Bounds on the spin states of a linear trimer of e_g ions with six electrons

The cluster has six orbitals and six electrons, with model parameters in eV:
- ions A and C: orbitals z² and x²−y² at ε = 0, with x²−y² raised by 0.5; U = 5, J = 0.8
- ion B: orbitals z² and x²−y² at ε = −0.5, with x²−y² raised by 0.5; U = 5, J = 0.8
Each atom has Σ εᵢnᵢ + U Σ nᵢ↑nᵢ↓, plus Kanamori's (U − 5J/2)nᵢnⱼ − 2J Sᵢ·Sⱼ + J(c†ᵢ↑c†ᵢ↓cⱼ↓cⱼ↑ + h.c.) for each pair of its orbitals. The hopping −t Σσ (c†ᵢσ cⱼσ + h.c.) has t = 0.6 for A(z²)–B(z²) and B(z²)–C(z²).

E(S) is this finite model's lowest energy with total spin S, measured from 8.3 eV, the rounded minimum without hopping. Which spin is lowest, and how much of the Hilbert space does a proof need?

Bounds are rounded outwards (lower ones down, upper ones up, after a tiny safety margin that can shift even round values). Unless stated otherwise, differences and percentages come from the printed numbers.

Write n(s) for an atom with n electrons and spin s. The atomic multiplets used below are
- A and C: 1(1/2) at 0.5; 2(1) at 3.1; 2(0) at 4.7; 3(1/2) at 11.5
- B: 1(1/2) at 0; 2(1) at 2.1; 2(0) at 3.7; 3(1/2) at 10

Sort the states of spin S into classes by the multiplet on each atom, merging classes that differ by a symmetry of the bond pattern. If a state's parts have lengths xₖ, then ⟨H⟩ ≥ Σ fₖxₖ² − 2Σ τₖₗxₖxₗ, where fₖ is class k's atomic energy and τₖₗ, for l < k, is the norm of the hopping between two classes. So this comparison matrix's lowest eigenvalue bounds E(S) from below. H also conserves the parity of the electron count in each of {A(z²), B(z²), C(z²)}, A(x²−y²), B(x²−y²) and C(x²−y²), so each parity sector can have its own matrix, and E(S) is at least the least of their bounds. Numerically a lowest state lies in (odd, odd, odd, odd) for S = 1 and 3. There the matrix has 11 classes for S = 1 and one class for S = 3.

class | A B C | f | τ to earlier rows, S = 1 | τ to earlier rows, S = 3 | x² at the bound, S = 1 | true weight
1 | 2(1) 2(1) 2(1) | 0 | – | – | 0.916 | 0.946
2 | 2(1) 2(0) 2(1) | 1.6 | – | no such state | 0.012 | <10⁻⁵
3 | 2(1) 2(1) 2(0) | 1.6 | – | no such state | 0.007 | 0.002
4 | 2(0) 2(1) 2(0) | 3.2 | – | no such state | 0.00002 | <10⁻⁵
5 | 2(1) 2(0) 2(0) | 3.2 | – | no such state | 0.002 | 0.0009
6 | 2(1) 3(1/2) 1(1/2) | 5.3 | 0.949 to 1, 0.600 to 2, 0.424 to 3, 0.424 to 5 | no such state | 0.035 | 0.029
7 | 3(1/2) 2(1) 1(1/2) | 5.8 | 0.600 to 6 | no such state | 0.001 | 0.0003
8 | 3(1/2) 1(1/2) 2(1) | 6.3 | 0.949 to 1, 0.600 to 2, 0.424 to 3, 0.424 to 5, 0.600 to 7 | no such state | 0.026 | 0.021
9 | 2(0) 3(1/2) 1(1/2) | 6.9 | 0.600 to 3, 0.600 to 4, 0.424 to 5, 0.520 to 7 | no such state | 0.0002 | <10⁻⁵
10 | 3(1/2) 2(0) 1(1/2) | 7.4 | 0.520 to 6, 0.520 to 8, 0.300 to 9 | no such state | 0.0006 | 0.0004
11 | 3(1/2) 1(1/2) 2(0) | 7.9 | 0.600 to 3, 0.600 to 4, 0.424 to 5, 0.520 to 7, 0.300 to 10 | no such state | 0.0001 | <10⁻⁵

With their entries unrounded, the matrices' lowest eigenvalues are at least −0.345 and −0.001. Next, keep all states below a cut in f. Alone they give an upper bound. Keeping their coupling to the rest, whose own block is replaced by floors from its comparison matrix, gives a lower bound. For S = 1 the cuts keep 3, 12, 68 and 157 of 189 states. The last row is a verified diagonalization, and the others took 0.9 s in all.

method | E(0) | E(1) | E(2) | E(3)
classes by charge alone | ≥ −0.534 | ≥ −0.411 | ≥ −0.392 | ≥ −0.001
classes by multiplet | ≥ −0.271 | ≥ −0.345 | ≥ −0.206 | ≥ −0.001
classes by multiplet and parity | ≥ −0.271 | ≥ −0.345 | ≥ −0.206 | ≥ −0.001
cut at 1 eV | [−0.271, 0.001] | [−0.345, 0.001] | [−0.206, 0.001] | [−0.001, 0.001]
cut at 3 eV | [−0.271, 0.001] | [−0.345, 0.001] | [−0.206, 0.001] | [−0.001, 0.001]
cut at 6 eV | [−0.252, −0.135] | [−0.309, −0.167] | [−0.206, −0.107] | [−0.001, 0.001]
cut at 10 eV | [−0.252, −0.251] | [−0.309, −0.308] | [−0.206, −0.205] | [−0.001, 0.001]
all states | [−0.2516, −0.2515] | [−0.3086, −0.3085] | [−0.2059, −0.2058] | [−0.0001, 0.0001]

For S = 1 the multiplet bound in the sector shown misses the last row's upper end by 0.0365 eV, or 12% of |E(1)|, which measures the gain from hopping. Making the true state's couplings between classes all negative accounts for 2% of the unrounded slack; that part is interference around loops of classes. The ground state is a triplet, and the singlet is 56.9 to 57.1 meV higher. Given its upper bound, the rows down to classes by multiplet already exclude the other spins shown.

With every hopping scaled, the bound by multiplet and parity and a numerical eigenvector give these brackets.

factor | E(0) | E(1) | E(2) | E(3) | width/|E(1)|
0.25 | [−0.01573, −0.01564] | [−0.01969, −0.01952] | [−0.01181, −0.01180] | [−0.00001, 0.00001] | 0.87%
0.5 | [−0.0640, −0.0626] | [−0.0804, −0.0779] | [−0.04813, −0.04812] | [−0.00001, 0.00001] | 3.2%
1.5 | [−0.647, −0.566] | [−0.833, −0.679] | [−0.50124, −0.50123] | [−0.00001, 0.00001] | 23%
2 | [−1.196, −0.999] | [−1.538, −1.166] | [−0.94317, −0.94316] | [−0.00001, 0.00001] | 32%